Replacing the long-range repulsion in an acyclic C₁₂H₁₄ hydrocarbon by a short-range lower bound

The molecule is C₁₂H₁₄, with the SMILES C=CC(=C)C=CC=CC(=C)C=C. Its 12 carbons, numbered in that order, have one π orbital each, and the 11 bonds are 1–2–3–4, 5–6–7–8–9–10, 11–12, 3–5 and 9–11. The Hamiltonian is H = −Σ tᵢⱼhᵢⱼ + U Σ nᵢ↑nᵢ↓ + Σ Vᵢⱼ(nᵢ − 1)(nⱼ − 1), where hᵢⱼ = Σσ (c†ᵢσ cⱼσ + h.c.) hops along a bond. The hopping tᵢⱼ is 2.2 eV on 2–3, 3–5, 6–7, 8–9 and 9–11, and 2.6 eV on the other bonds, with U = 11.26 eV. The geometry is idealized as flat, with bonds of 1.4 Å and 120° angles; 1–2–3–5, 2–3–5–6, 3–5–6–7, 5–6–7–8, 6–7–8–9, 7–8–9–11 and 8–9–11–12 are trans. The last sum has each pair of atoms once. At r Å apart, Vᵢⱼ is Ohno's form U/√(1 + (Ur/14.4)²) rounded to 0.01 eV, which at the shortest distances gives 7.59 eV at 1.40 Å, 5.25 eV at 2.425 Å and 4.68 eV at 2.80 Å.

E₀ is the lowest energy of this finite Pariser–Parr–Pople model with 12 π electrons. How much of the repulsion can a short-range model keep, while staying below it as an operator?

Bounds are rounded outwards (lower ones down, upper ones up), and the uniform repulsion W is rounded down. Errors come from the printed numbers.

Up to one-body terms the repulsion is ½Σᵢⱼ Vᵢⱼnᵢnⱼ, with Vᵢᵢ = U. Its rows for inequivalent atoms are:
atom 1: 11.26, 7.59, 5.25, 4.68, 3.67, 2.87, 2.31, 1.95, 1.67, 1.63, 1.47, 1.31
atom 2: 7.59, 11.26, 7.59, 5.25, 5.25, 3.67, 2.87, 2.31, 1.95, 1.92, 1.67, 1.47
atom 3: 5.25, 7.59, 11.26, 7.59, 7.59, 5.25, 3.67, 2.87, 2.31, 2.20, 1.95, 1.67
atom 4: 4.68, 5.25, 7.59, 11.26, 5.25, 4.68, 3.28, 2.77, 2.20, 2.02, 1.92, 1.63
atom 5: 3.67, 5.25, 7.59, 5.25, 11.26, 7.59, 5.25, 3.67, 2.87, 2.77, 2.31, 1.95
atom 6: 2.87, 3.67, 5.25, 4.68, 7.59, 11.26, 7.59, 5.25, 3.67, 3.28, 2.87, 2.31

Put xᵢ = nᵢ − 1, so that Σxᵢ = 0; all eigenvalues below are on such neutral vectors. If V − W is positive semidefinite on them, dropping ½x·(V − W)x can only lower the energy. This is Onsager's argument, and it leaves the repulsion W and a one-body potential. The simpler model's ground state, tried in the full H, also gives an upper bound. A uniform on-site W can be as large as V's least eigenvalue, 1.992 eV, whose charge pattern is (0.12, −0.25, 0.47, −0.23, −0.30, 0.25, −0.25, 0.30, −0.47, 0.23, 0.25, −0.12). With W = 1.99 eV, the dropped term's mean in H's numerical ground state is spread over V's eigenvectors as follows.

eigenvalue v | ⟨x²⟩ along it | ½(v − 1.99)⟨x²⟩
1.992 | 0.7294 | 0.001
2.034 | 0.6748 | 0.015
2.564 | 0.6267 | 0.180
3.143 | 0.6132 | 0.354
3.978 | 0.4779 | 0.475
5.036 | 0.5298 | 0.807
6.124 | 0.2823 | 0.584
7.038 | 0.1643 | 0.415
8.823 | 0.1033 | 0.353
13.893 | 0.0629 | 0.374
25.509 | 0.0280 | 0.329

A small semidefinite program then chooses, for each of three ranges, a W that is positive semidefinite on neutral vectors and makes that mean nearly least, and V − W ⪰ 0 is checked exactly after rounding. The table has one entry of each symmetry class where some W isn't 0.

atom or pair | V | W on-site | W up to one bond | W up to two bonds
1 | 11.26 | 3.77 | 6.02 | 6.90
2 | 11.26 | 2.30 | 4.45 | 5.80
3 | 11.26 | 0.14 | 4.49 | 3.61
4 | 11.26 | 4.05 | 5.86 | 5.13
5 | 11.26 | 3.26 | 2.76 | 5.81
6 | 11.26 | 1.62 | 3.93 | 6.41
1–2 | 7.59 | 0 | 1.93 | 2.78
2–3 | 7.59 | 0 | 1.41 | 1.36
3–4 | 7.59 | 0 | 1.65 | 0.82
3–5 | 7.59 | 0 | 1.21 | 1.78
5–6 | 7.59 | 0 | 0.50 | 2.67
6–7 | 7.59 | 0 | 1.38 | 3.54
1–3 | 5.25 | 0 | 0 | −0.06
2–4 | 5.25 | 0 | 0 | −0.23
2–5 | 5.25 | 0 | 0 | 0.78
3–6 | 5.25 | 0 | 0 | 0.13
4–5 | 5.25 | 0 | 0 | −0.03
5–7 | 5.25 | 0 | 0 | 1.31

Each interacting model's energy is certified by Barta's inequality in Lieb's cone of spin-reflection-positive states, in about 11 s. The best determinant found gives −23.697 eV, which is 1.899 eV above the last row's upper bound. Errors are measured from that bound, as shares of this correlation energy.

W | largest eigenvalue of V − W | dropped term's mean in H's state | Σ⟨nᵢ↑nᵢ↓⟩ in the simpler model | E₀ ≥ | E₀ ≤ | lower bound's error
none (Hartree) | 25.51 | 8.157 | 3.00 | −35.661 | −23.455 | 530%
uniform on-site | 23.52 | 3.887 | 2.56 | −30.133 | −24.762 | 239%
on-site | 23.19 | 2.897 | 2.41 | −28.973 | −24.973 | 178%
up to one bond | 18.09 | 1.270 | 2.28 | −27.023 | −25.391 | 75%
up to two bonds | 17.30 | 0.565 | 2.20 | −26.212 | −25.529 | 32%
all of V | 0.00 | 0.000 | 2.15 | −25.597 | −25.596 | –

Cutting V off in the fluctuations x, while keeping the one-body potential, isn't safe. Taking U alone or U and the bonds' Vᵢⱼ as W leaves least eigenvalues of −9.27 and −10.53 eV in V − W, and gives energies of about −14.709 and −29.522 eV, the first of which is above E₀.